Anticommuting sets for the transverse-field Ising model on an open chain of five sites

Each site has a spin ½ with Pauli matrices X, Y, Z, and a string is a product of these. Enclose the lowest eigenvalue E₀ of
  (a) H = 2Z₁Z₂ + Z₂Z₃ + Z₃Z₄ + 2Z₄Z₅ − 3X₁ − 5X₂ − 4X₃ − 5X₄ − 3X₅
  (b) H = −2Z₁Z₂ − 2Z₂Z₃ − 2Z₃Z₄ − 2Z₄Z₅ − X₁ − X₂ − X₃ − X₄ − X₅

Bounds are rounded outwards (lower ones down, upper ones up). Percentages come from the rounded numbers as printed.

(a) Giving each term its own lowest eigenvalue, E₀ ≥ −26. These terms anticommute:
  Z₁Z₂ with X₁, X₂
  Z₂Z₃ with X₂, X₃
  Z₃Z₄ with X₃, X₄
  Z₄Z₅ with X₄, X₅
A sum Σ aP of mutually anticommuting strings squares to Σ a², so it is at least −√(Σ a²). Splitting the terms into such groups,
  −5X₂ + 2Z₁Z₂ ≥ −√(25 + 4) = −√29
  −4X₃ + Z₂Z₃ ≥ −√(16 + 1) = −√17
  −5X₄ + Z₃Z₄ ≥ −√(25 + 1) = −√26
  −3X₅ + 2Z₄Z₅ ≥ −√(9 + 4) = −√13
  −3X₁ ≥ −3
and E₀ ≥ −3 − √13 − √17 − √26 − √29 ≥ −21.2129.

Putting a = ⟨P⟩ gives Σ⟨P⟩² ≤ 1 on any such set. These inequalities can be added with weights, even where the sets overlap. The weighted sets
  3 × {Z₁Z₂, X₁}
  4 × {Z₁Z₂, X₂}
  1 × {Z₂Z₃, X₂}
  2 × {Z₂Z₃, X₃}
  2 × {Z₃Z₄, X₃}
  1 × {Z₃Z₄, X₄}
  4 × {Z₄Z₅, X₄}
  3 × {Z₄Z₅, X₅}
add up to 7⟨Z₁Z₂⟩² + 3⟨Z₂Z₃⟩² + 3⟨Z₃Z₄⟩² + 7⟨Z₄Z₅⟩² + 3⟨X₁⟩² + 5⟨X₂⟩² + 4⟨X₃⟩² + 5⟨X₄⟩² + 3⟨X₅⟩² ≤ 20. By Cauchy–Schwarz, with each squared coupling divided by its coefficient in that sum,
  ⟨H⟩² ≤ 20·(4/7 + 1/3 + 1/3 + 4/7 + 9/3 + 25/5 + 16/4 + 25/5 + 9/3) = 9160/21,
so E₀ ≥ −20.8852.

For an upper bound, take these blocks side by side (unnormalized, with Z = 1 on ↑):
  5|↑↑↑⟩ + 5|↑↑↓⟩ + 7|↑↓↑⟩ + 6|↑↓↓⟩ + 6|↓↑↑⟩ + 7|↓↑↓⟩ + 5|↓↓↑⟩ + 5|↓↓↓⟩ on sites 1, 2 and 3, with ⟨X₁⟩ = ⟨X₂⟩ = 26/27, ⟨X₃⟩ = 134/135, ⟨Z₃⟩ = 0, ⟨Z₁Z₂⟩ = −7/27, ⟨Z₂Z₃⟩ = −13/135
  3|↑↑⟩ + 4|↑↓⟩ + 4|↓↑⟩ + 3|↓↓⟩ on sites 4 and 5, with ⟨X₄⟩ = ⟨X₅⟩ = 24/25, ⟨Z₄⟩ = 0, ⟨Z₄Z₅⟩ = −7/25
A term's mean is the product of its parts' means in the blocks. This gives ⟨H⟩ = 2·(−7/27) − 13/135 + 2·(−7/25) − 3·(26/27) − 5·(26/27) − 4·(134/135) − 5·(24/25) − 3·(24/25) = −4619/225 ≤ −20.5288.

Hence −20.8852 ≤ E₀ ≤ −20.5288, a gap of 1.7% of the trial energy's depth below the spectrum's mean (at 0). Numerically (uncertified) E₀ ≈ −20.6080, so the lower bound has 78% of the slack. In the numerical ground state the sets have Σ⟨P⟩² ≈ 1.00, 0.99, 0.94, 0.99, 0.99, 0.94, 0.99, 1.00. Equality in the bound would need, among other things, ⟨Z₂Z₃⟩ ≈ −0.32, ⟨Z₃Z₄⟩ ≈ −0.32 and ⟨Z₁Z₂⟩ ≈ −0.27, where that state has −0.12, −0.12 and −0.24.

(b) Term by term, E₀ ≥ −13. Grouping the terms,
  −X₂ − 2Z₁Z₂ ≥ −√(1 + 4) = −√5
  −X₃ − 2Z₂Z₃ ≥ −√(1 + 4) = −√5
  −X₄ − 2Z₃Z₄ ≥ −√(1 + 4) = −√5
  −X₅ − 2Z₄Z₅ ≥ −√(1 + 4) = −√5
  −X₁ ≥ −1
and E₀ ≥ −1 − 4√5 ≥ −9.9443.

The weighted sets
  4 × {Z₁Z₂, X₁}
  1 × {Z₁Z₂, X₂}
  3 × {Z₂Z₃, X₂}
  2 × {Z₂Z₃, X₃}
  2 × {Z₃Z₄, X₃}
  3 × {Z₃Z₄, X₄}
  1 × {Z₄Z₅, X₄}
  4 × {Z₄Z₅, X₅}
add up to 5⟨Z₁Z₂⟩² + 5⟨Z₂Z₃⟩² + 5⟨Z₃Z₄⟩² + 5⟨Z₄Z₅⟩² + 4⟨X₁⟩² + 4⟨X₂⟩² + 4⟨X₃⟩² + 4⟨X₄⟩² + 4⟨X₅⟩² ≤ 20. By Cauchy–Schwarz,
  ⟨H⟩² ≤ 20·(4/5 + 4/5 + 4/5 + 4/5 + 1/4 + 1/4 + 1/4 + 1/4 + 1/4) = 89,
so E₀ ≥ −√89 ≥ −9.4340.

For an upper bound, take these blocks side by side:
  7|↑↑⟩ + |↑↓⟩ + 2|↓↑⟩ + |↓↓⟩ on sites 1 and 2, with ⟨X₁⟩ = 6/11, ⟨X₂⟩ = 18/55, ⟨Z₂⟩ = 51/55, ⟨Z₁Z₂⟩ = 9/11
  7|↑↑⟩ + |↑↓⟩ + |↓↑⟩ on sites 3 and 4, with ⟨X₃⟩ = ⟨X₄⟩ = 14/51, ⟨Z₃⟩ = ⟨Z₄⟩ = 49/51, ⟨Z₃Z₄⟩ = 47/51
  4|↑⟩ + |↓⟩ on site 5, with ⟨X₅⟩ = 8/17, ⟨Z₅⟩ = 15/17
This gives ⟨H⟩ = −2·(9/11) − 2·(51/55)·(49/51) − 2·(47/51) − 2·(49/51)·(15/17) − 6/11 − 18/55 − 14/51 − 14/51 − 8/17 ≤ −8.8491.

Hence −9.4340 ≤ E₀ ≤ −8.8491, a gap of 6.6% of the trial energy's depth below the spectrum's mean (at 0). Numerically E₀ ≈ −8.9390, so the lower bound has 85% of the slack. In the ground state the sets have Σ⟨P⟩² ≈ 0.96, 0.81, 0.92, 0.90, 0.90, 0.92, 0.81, 0.96. Equality in the bound would need, among other things, ⟨X₃⟩ ≈ 0.53, ⟨X₂⟩ ≈ 0.53 and ⟨X₄⟩ ≈ 0.53, where that state has 0.31, 0.33 and 0.33.